Zero-point energy of OCS with the exact kinetic energy

In OCS, let ρ₁ and ρ₂ be the vectors from the central C to O and S, in units of 1.156 and 1.562 Å, and θ the angle between them. Put uᵢ = 1/|ρᵢ|, zᵢ = 1 − uᵢ and d = cos θ + 1. With the commonest isotopes and the centre of mass removed, in cm⁻¹,

H = −0.7887∇₁² − 0.2161∇₂² − (1.025∇₁ + 0.7588∇₂)² + V₁ + V₂ + (0.7887u₁² + 0.2161u₂²)(33300d + 14200d²) + W,
V₁ = 555000z₁² − 360000z₁³ + 2000000z₁⁶,
V₂ = 460000z₂² − 657000z₂³ + 30000000z₂⁶,
W = 98000z₁z₂.

The potential was fitted to B3LYP/def2-TZVPP gradients near equilibrium, except for the sixth powers, which were added to keep each Vᵢ above most of its quadratic term. The rounded numbers define H. Bound the lowest of its levels E₀ ≤ E₁ ≤ … with zero angular momentum. All claims are about this model, not about experiment.

Bounds, including any figure marked "at least", are rounded outwards (lower ones down, upper ones up), and the coefficients of inequalities in the safe direction. Gaps and percentages come from the printed bounds.

Three steps lead to a solvable operator below H. The term with the sum of gradients is the central C atom's kinetic energy, which is nonnegative and is dropped. By Sturm's theorem V₁ ≥ 458000z₁² and V₂ ≥ 373000z₂². And completing squares, 98000z₁z₂ ≥ −37300z₁² − 64400z₂².

At zero angular momentum ψ depends only on the lengths ρᵢ and on c = cos θ, and on ρ₁ρ₂ψ each −∇ᵢ² acts as −∂²/∂ρᵢ² + uᵢ²L², with L² = −∂_c(1 − c²)∂_c. What is left therefore separates, since both bonds see the same angular operator L² + 33300d + 14200d². Its lowest levels λ are at least 257.99 and 775.66, as found in Legendre polynomials with the potential among high degrees replaced by its minimum.

Each bond is then a Kratzer problem k(−∂²/∂ρ² + λu²) + Dz², with levels D(1 − g/n²) for g = D/k and n = v + ½ + √(g + λ + ¼), v = 0, 1, …. For C–O, k = 0.7887 and D = 458000 − 37300 = 420700, so g ≈ 533409 and the lowest has n − √g ≈ 0.676771 and an energy of at least 778.59. For C–S, k = 0.2161 and D = 373000 − 64400 = 308600, so g ≈ 1428040 and the lowest has n − √g ≈ 0.608045 and an energy of at least 313.8. Adding the two bonds' energies at the same λ, for quanta (v₁, v₂, angular), gives E₀ ≥ 1092.39 from (0, 0, 0), E₁ ≥ 1607.44 from (0, 1, 0), E₂ ≥ 1610.7 from (0, 0, 1) and E₃ ≥ 2121.2 from (0, 2, 0) (200 ms).

That bound on E₀ is 928 under the best upper bound below, or 46% of E₀. In the best trial state below (uncertified), the central atom's kinetic energy accounts for 581 of it, the lowered stretching curves for 137 and the cross terms for 46; the other 164 is gained by relaxing the state.

Temple's inequality needs a bound on E₁ above E₀ ≈ 2020.3, and 1607.44 is below it. Call the separable operator H₀. The levels of H₀ + t(H − H₀) rise with t, so a lower bound at one t holds at all larger t, and for H. If at some t a level's Ritz value is under the known bound on the next, Lehmann's method bounds that level and all lower ones from below. Starting from the separable state (0, 3, 0), with 520 functions (28 s):

t | known | Ritz value of the level beneath, at this t | new bounds
0.16 | E₇ ≥ 2633.67 | 2581.1 | E₆ ≥ 2581.1, E₃ ≥ 2508.5
0.52 | E₃ ≥ 2508.5 | 2477.1 | E₂ ≥ 2477
0.58 | E₂ ≥ 2477 | 2446.0 | E₁ ≥ 2445.9

Now take ρ₁^549.9 exp(−549ρ₁) ρ₂^763.3 exp(−762ρ₂) (1 − cos θ)^126 times a polynomial in ρ₁, ρ₂ and cos θ. All integrals are rational multiples of its norm (3.1 s). The Ritz energy ε is an upper bound, and with E₁ ≥ 2445.9 and the variance σ², Temple's lower bound is ε − σ²/(2445.9 − ε), provided that the denominator is positive.

degree | functions | ε | σ² | Temple's bound | gap/E₀
0 | 1 | 2138 | 331500 | 1061 | 53%
2 | 10 | 2031 | 47560 | 1916 | 5.7%
4 | 35 | 2022 | 5914 | 2007 | 0.74%
6 | 84 | 2020.4 | 702.8 | 2018.6 | 0.089%
8 | 165 | 2020.27 | 84.96 | 2020.06 | 0.010%
10 | 286 | 2020.256 | 10.35 | 2020.231 | 0.0012%

So 2020.231 ≤ E₀ ≤ 2020.256 for OCS. The harmonic frequencies of this H are 2112.69, 878.65, 529.32 and 529.32, and half their sum, 2024.99, is too high by at least 4.7. The best state has ⟨z₁⟩ = 0.00307, ⟨z₂⟩ = 0.00246 and ⟨d⟩ = 0.0079, uncertified.

Gaps and ratios use the printed bounds unless stated. Intermediate decimals and uncertified values are each rounded from full precision, but the half sum and the gain from relaxing use the printed ones. The final lower bound is the row of degree 10.